A Delsarte–Yudin test of the shortest vectors of the Coxeter–Todd lattice as a ground state of 1/r on S¹¹

N = 756 classical particles lie on the unit sphere in ℝ¹², and r is the chord between two. The energy E sums 1/r over all 285390 pairs, and E₀ is its minimum. The candidate is the 756 shortest vectors of the Coxeter–Todd lattice, normalized, which are known to form a spherical 5-design.

Bounds are rounded outwards (lower ones down, upper ones up). Unlike other decimals, differences from a bound (also as percentages) use its printed value.

The lattice is integral with minimal norm 4, so the inner products are ±1, ±1/2 (a each), ±1/4 (b each) and 0. The design property gives 2 + a/2 + b/8 = 63 and 2 + a/8 + b/128 = 27/2, so a = 82 and b = 160.

With t = x·y = 1 − r²/2, a pair has f(t) = 1/(2 − 2t)^(1/2). The zonal polynomials of S¹¹ are P₁ = t, P₂ = (12t² − 1)/11, P₃ = (14t³ − 3t)/11, P₄ = (224t⁴ − 84t² + 3)/143, P₅ = (288t⁵ − 160t³ + 15t)/143, P₆ = (384t⁶ − 288t⁴ + 48t² − 1)/143, P₇ = (528t⁷ − 504t⁵ + 126t³ − 7t)/143, … Decimals are calculated from unrounded values, and then rounded.
t | partners n | f | P₂ | P₃ | P₄ | P₅
−1 | 1 | 0.5 | 1 | −1 | 1 | −1
−1/2 | 82 | 0.57735027 | 2/11 | −1/44 | −4/143 | 7/286
−1/4 | 160 | 0.63245553 | −1/44 | 17/352 | −1/104 | −49/4576
0 | 270 | 0.70710678 | −1/11 | 0 | 3/143 | 0
1/4 | 160 | 0.81649658 | −1/44 | −17/352 | −1/104 | 49/4576
1/2 | 82 | 1 | 2/11 | 1/44 | −4/143 | −7/286
So E/N = ½ Σ n f = 276.29695. The candidate's structure factors S_k = 1 + Σ n P_k are S₁ = 0, S₂ = 0, S₃ = 0, S₄ = 0, S₅ = 0, S₆ = 162/143, S₇ = 0, S₈ = 4725/1768, so it's a 5-design. Any configuration's S_k are sums of squares, and for h = Σ c_k P_k,
2E/N = 756c₀ − h(1) + Σ n (f − h) + Σ_(k≥1) c_k S_k.
A bound needs h ≤ f and c₁, c₂, … ≥ 0.

In an ideal 7-design, the 755 partners would have Σt = −1, Σt² = 62, Σt³ = −1, Σt⁴ = 25/2, Σt⁵ = −1, Σt⁶ = 103/32, Σt⁷ = −1. Gauss quadrature puts them at the roots of 2512t⁴ + 2288t³ − 513t² − 429t + 3, that is at −0.9318, −0.4228, 0.0069, 0.4369, with weights 1.76, 169.07, 425.85, 158.33. Let h touch f nearby. The divided differences of f at −9/10, −9/10, −3/7, −3/7, 0, 0, 4/9, 4/9 start, order by order, with 0.51298918, 0.13499715, 0.067390919, 0.038361427, 0.031702993, 0.027520629, 0.041625946, 0.06555604.
Newton's products expand as
t + 9/10 = 9/10 + P₁
(t + 9/10)² = 67/75 + (9/5) P₁ + (11/12) P₂
(t + 9/10)²(t + 3/7) = 373/700 + (1257/700) P₁ + (143/70) P₂ + (11/14) P₃
(t + 9/10)²(t + 3/7)² = 7409/19600 + (279/175) P₁ + (104621/39200) P₂ + (1023/490) P₃ + (143/224) P₄
(t + 9/10)²(t + 3/7)²t = 93/700 + (208347/274400) P₁ + (72633/39200) P₂ + (1499971/617400) P₃ + (13299/7840) P₄ + (143/288) P₅
(t + 9/10)²(t + 3/7)²t² = 69449/1097600 + (109089/274400) P₁ + (135421/117600) P₂ + (202213/102900) P₃ + (287859/137200) P₄ + (4433/3360) P₅ + (143/384) P₆
(t + 9/10)²(t + 3/7)²t²(t − 4/9) = 49471/9878400 + (168223/3292800) P₁ + (936023/4233600) P₂ + (2148113/3704400) P₃ + (3273127/3292800) P₄ + (4856111/4233600) P₅ + (99671/120960) P₆ + (13/48) P₇
So h = 0.73373282 + 0.41652424 P₁ + 0.33817458 P₂ + 0.28300605 P₃ + 0.21942191 P₄ + 0.14377919 P₅ + 0.069519484 P₆ + 0.017754761 P₇. The slack f − h = (t + 9/10)²(t + 3/7)²t²(t − 4/9)² f⁽⁸⁾(ξ)/40320 is nonnegative, like every derivative of f. Hence E₀/N ≥ (756c₀ − h(1))/2 ≈ (756 × 0.73373282 − 2.221913)/2, and
276.2400 ≤ E₀/N ≤ 276.2970.

These bounds differ by 0.0570, which is 6.9% of the 0.823 saved over random positions. Of the slack, 0.2% comes from t = −1, 0.5% from t = −1/2, 2.8% from t = −1/4, 16.3% from t = 1/4, 11.0% from t = 1/2 and 69.2% from S₆.

Lower degrees give 266.7 (degree 1, contacts at −0.001), 271.6 (degree 2, contacts at −1, 0.081), 275.38 (degree 3, contacts at −0.294, 0.279), 275.85 (degree 4, contacts at −1, −0.215, 0.332), 276.204 (degree 5, contacts at −0.483, −0.035, 0.419) and 276.238 (degree 6).